Two bosons in a row of four wells, in one dimension

Two bosons (ħ = m = 1) move in the continuum on the whole line, in the potential v(x) = −4 exp(−(x + 4.5)²) − 4 exp(−(x + 1.5)²) − 4 exp(−(x − 1.5)²) − 4 exp(−(x − 4.5)²). They have the Rydberg-dressed repulsion w(r) = 2/[1 + r⁶]. E is the lowest level, and E′ the second level.

Bounds, including those on v and orbital energies, are rounded outwards (lower ones down, upper ones up). Tabulated gaps come from the printed numbers.

Cutting the line at ±8 with Neumann conditions can only lower E, and v ≥ −0.001 outside. With one or two particles out there, their repulsion dropped and the rest bounded as below, the energy is at least −2.838 − 0.001 = −2.839 or −2 × 0.001 = −0.002. So a lower bound for |x| < 8 holds on the whole line, up to −2.839.

Inside the cuts, orbitals 1 to 4 have energies of at least −2.8373, −2.8061, −2.7690, −2.7417. Dropping w gives E ≥ −2 × 2.8373 = −5.6746.

A preliminary trial state gives E ≤ −5.63. Bazley's inequality w ≥ P[P(w + c)⁻¹P]⁻¹P − c holds for any projection P and shift c > 0. If P keeps the orbital products with energy under the cutoff −5.63 + c, all others stay at or above −5.63, and a finite matrix gives the bound. For the orbitals (1,1) alone, ⟨w⟩ ≈ 0.538 would become 1/12.51 − 0.05 ≈ 0.030 at c = 0.05. The cutoff −5.58 keeps (1,1), (1,2), (1,3) and (2,2), where 1/(w + 0.05) ≈ [[12.511, 0, −3.311, −4.168], [0, 10.832, 0, 0], [−3.311, 0, 12.601, 2.465], [−4.168, 0, 2.465, 14.024]]. From unrounded entries and orbital energies, H becomes [[−5.631, 0, 0.020, 0.024], [0, −5.601, 0, 0], [0.020, 0, −5.570, −0.009], [0.024, 0, −0.009, −5.582]], which gives −5.648. The best trial state's main configurations in the first eight orbitals have these uncertified weights.
orbitals | energy | in that matrix's lowest state | in the best trial state
(1,1) | −2 × 2.8373 = −5.6746 | 0.7905 | 0.5635
(2,2) | −2 × 2.8061 = −5.6122 | 0.1360 | 0.2648
(1,3) | −2.8373 − 2.7690 = −5.6063 | 0.0734 | 0.1419
(2,4) | −2.8061 − 2.7417 = −5.5478 | left out | 0.0113
(3,3) | −2 × 2.7690 = −5.5380 | left out | 0.0110
(4,4) | −2 × 2.7417 = −5.4834 | left out | 0.0072
all others | – | 0.0001 | 0.0003

Rayleigh–Ritz with walls at ±8 gives upper bounds, and gaps are relative to w's effect, 0.0360.
c | cutoff | Neumann states | lower | upper | gap | time
0.05 | −5.58 | 4 | −5.648 | −5.634 | 39% | 30 ms
2 | −3.63 | 18 | −5.63888 | −5.63811 | 2.1% | 30 ms
5 | −0.63 | 68 | −5.638634 | −5.638554 | 0.22% | 30 ms
10 | 4.37 | 179 | −5.638612 | −5.638586 | 0.072% | 90 ms
30 | 24.37 | 598 | −5.6386058 | −5.6386003 | 0.015% | 0.50 s
So −5.6386058 ≤ E ≤ −5.6386003. Even without w, the enclosures of the orbital energies would leave a gap of 2.2×10⁻⁶. Removing one particle leaves one particle in [−2.83721, −2.83720], costing 2.8013903 to 2.8014058.

The same method encloses the other states.
state | bound without w (inside the cuts) | main orbitals and weight | lower | upper | minus E
second level | −5.6434 | (1,2), 47% | −5.5995326 | −5.5995263 | [0.0390677, 0.0390795]
third level | −5.6122 | (2,4), 36% | −5.5692998 | −5.5692926 | [0.0693005, 0.0693132]

Other repulsions give:
w | E | E′ − E
0.2/[1 + r⁶] | [−5.65140, −5.65139] | [0.03642, 0.03645]
0.5/[1 + r⁶] | [−5.64517, −5.64516] | [0.03733, 0.03736]
1/[1 + r⁶] | [−5.64179, −5.64178] | [0.03808, 0.03810]
3/[1 + r⁶] | [−5.63660, −5.63658] | [0.03969, 0.03973]